Boundary terms in a cluster bound for the spinless t–V model on a chain with four-rings and four sites per cell at n = 1/2

Spinless fermions move on an infinite one-dimensional lattice with sites A, B, C and D in each cell. Each cell's bonds, with the far end's cell offset in brackets, are of two types:
  α: A–C
  β: B–C, C–D, C–B(1), C–D(1)
Coordination numbers are 1 for A, 2 for B and D, and 5 for C.

  H = Σ_bonds [−t T_ij + V q_i q_j],

with T_ij = c†_i c_j + h.c. and q_i = n_i − ½. Here t = 1 and V = −0.5. There are n = 1/2 fermions per site, or 2 per cell, and e is the ground-state energy per site.

Take the cluster A0 C0 B1 C1 D1 B2 C2 D2, with sites numbered 1 to 8 in that order. Sites are named by position, so B1 is site B of cell 1. Which equalities between the means of equivalent operators raise its lower bound on e most, starting from equal weights?

Bounds are rounded outwards (lower ones down, upper ones up). Gaps and percentages come from the printed numbers.

Averaging a ground state over the lattice's symmetries keeps its energy and gives equivalent terms equal means. The equivalent sites are B ~ D. So if a cluster operator h has the same total coefficient, for each type of term, as one cell of H, then 4e = ⟨h⟩, which is at least the lowest level λ of h over all sectors of particle number. Particle–hole symmetry makes a chemical potential unnecessary. A cluster's means refer to the lowest state of h, or to a mixture if there are several. The cluster has the bonds α 12, β 23 25 34 45 46 48 67 78. Equal weights give
  h = −T_12 − 0.5(T_23 + T_25 + T_34 + T_45 + T_46 + T_48 + T_67 + T_78) − 0.5 q_1 q_2 − 0.25(q_2 q_3 + q_2 q_5 + q_3 q_4 + q_4 q_5 + q_4 q_6 + q_4 q_8 + q_6 q_7 + q_7 q_8),
and e ≥ −0.6341. The largest sector has 70 states. Some of the means that should agree are (uncertified)
  T_23 0.328, T_34 0.543, T_46 0.355, T_67 0.606;
  q_2 q_3 −0.018, q_3 q_4 −0.055, q_4 q_6 −0.009, q_6 q_7 −0.076.

Upper bounds come from trial states. Uncorrelated sites, filled at random, have energy 0. A Hartree–Fock state in a quadrupled cell (densities that differ by up to 0.64 on equivalent sites) gives e ≤ −0.5059. A matrix-product state of bond dimension 16 gives e ≤ −0.5090. Large domains of trial states with densities 1/4 and 3/4 give e ≤ −0.5144. A gap is the distance from a lower bound to −0.5144, relative to the energy 0.5144 gained over the uncorrelated sites.

If operators F and G are equivalent in the lattice, a multiple of F − G may be added to h, and the best one forces ⟨F⟩ = ⟨G⟩. Below, operators are averaged over the permutations generated by (3 5)(6 8). For the five types of operator whose means disagree most, among simple ones on up to three orbitals, imposing just the most violated relation gives
  T_67 − T_23, with mean 0.278: e ≥ −0.6114;
  T_26 − T_37, with mean 0.230: e ≥ −0.6257;
  q_2 T_35 − q_7 T_68, with mean 0.158: e ≥ −0.6238;
  q_7 T_38 − q_2 T_38, with mean 0.082: e ≥ −0.6278;
  q_7 T_36 − q_2 T_36, with mean 0.082: e ≥ −0.6278.
Each step below makes such trials and keeps the best, reoptimizing all coefficients. An arrow is a translation, and ~ another symmetry.
step | F | G | their sites | ⟨F⟩, ⟨G⟩ before | both after | lower bound | its rise as a share of the starting gap
1 | T_67 | T_23 | B2 C2 ~ C0 B1 | 0.606, 0.328 | 0.469 | −0.6114 | 19%
2 | T_26 | T_37 | C0 B2 ~ B1 C2 | −0.113, −0.293 | −0.174 | −0.6071 | 3.6%
3 | q_6 q_7 | q_2 q_3 | B2 C2 ~ C0 B1 | 0.0001, −0.051 | −0.043 | −0.6028 | 3.6%
4 | q_3 q_4 | q_6 q_7 | B1 C1 → B2 C2 | −0.027, −0.043 | −0.036 | −0.6023 | 0.4%
5 | q_4 T_35 | q_7 T_68 | C1 B1 D1 → C2 B2 D2 | −0.122, −0.136 | −0.127 | −0.6023 | 0%
6 | q_3 T_68 | q_6 T_35 | B1 B2 D2 ~ B2 B1 D1 | −0.120, −0.127 | −0.129 | −0.6022 | 0.1%

At step 3 the largest mismatch, 0.136 between q_2 T_68 and q_7 T_35, would have gained 0.0009, against 0.0043 for the one kept. Steps 2, 5 and 6 bring in operators that h did not contain. Rounded to three decimals, the final certificate adds to h
  0.701(T_67 − T_23) + 0.205(T_26 − T_37) + 0.68(q_6 q_7 − q_2 q_3) + 0.304(q_3 q_4 − q_6 q_7) + 0.034(q_4 T_35 − q_7 T_68) + 0.039(q_3 T_68 − q_6 T_35).
With 0, 1, 2, … fermions the lowest levels are about −0.63, −1.79, −2.409, −2.409, −2.408, −2.409, −2.409, −1.79, −0.63. The proved minimum gives e ≥ −2.4087/4 ≥ −0.6022.

Optimizing the weights of H's terms imposes 6 relations and gives −0.6047. Whole families add to that:
family | more relations | lower bound | share of that gap closed
+ q_k T_ij | 13 | −0.6021 | 2.9%
+ T_ij | 1 | −0.6023 | 2.7%
+ q_i q_j | 3 | −0.6046 | 0.1%
+ the families on up to two orbitals together | 4 | −0.6022 | 2.8%
+ the families on up to three orbitals together | 17 | −0.6021 | 2.9%
The single families' largest mismatches at the optimized weights are q_3 T_47 0.057 against q_6 T_24 0.022; T_26 −0.144 against T_37 −0.242; q_2 q_6 0.008 against q_3 q_7 0.001.
The last row took 0.1 s from a warm start, and the six chosen relations reach 99.7% of its gain over their starting point.

The gap 0.0877 of the best bound splits among the terms of H by the difference of their uncertified means:
term | coefficient per site | mean in the bound | in the best trial state | part of the gap
T_ij on α bonds | −0.25 | 0.6943 | 0.5167 | 0.0444
q_i q_j on α bonds | −0.125 | −0.1129 | −0.0355 | −0.0097
T_ij on β bonds | −1 | 0.4603 | 0.3922 | 0.0681
q_i q_j on β bonds | −0.5 | −0.0354 | −0.0049 | −0.0153
These approximate parts add up to 0.0875.

Result: −0.6021 ≤ e ≤ −0.5144, a gap of 17%. The lower bound comes from adding the family q_k T_ij, by a separate certificate that is not shown. The best single-domain mean-field energy found, −0.5059, is too high by 0.0085 to 0.0962.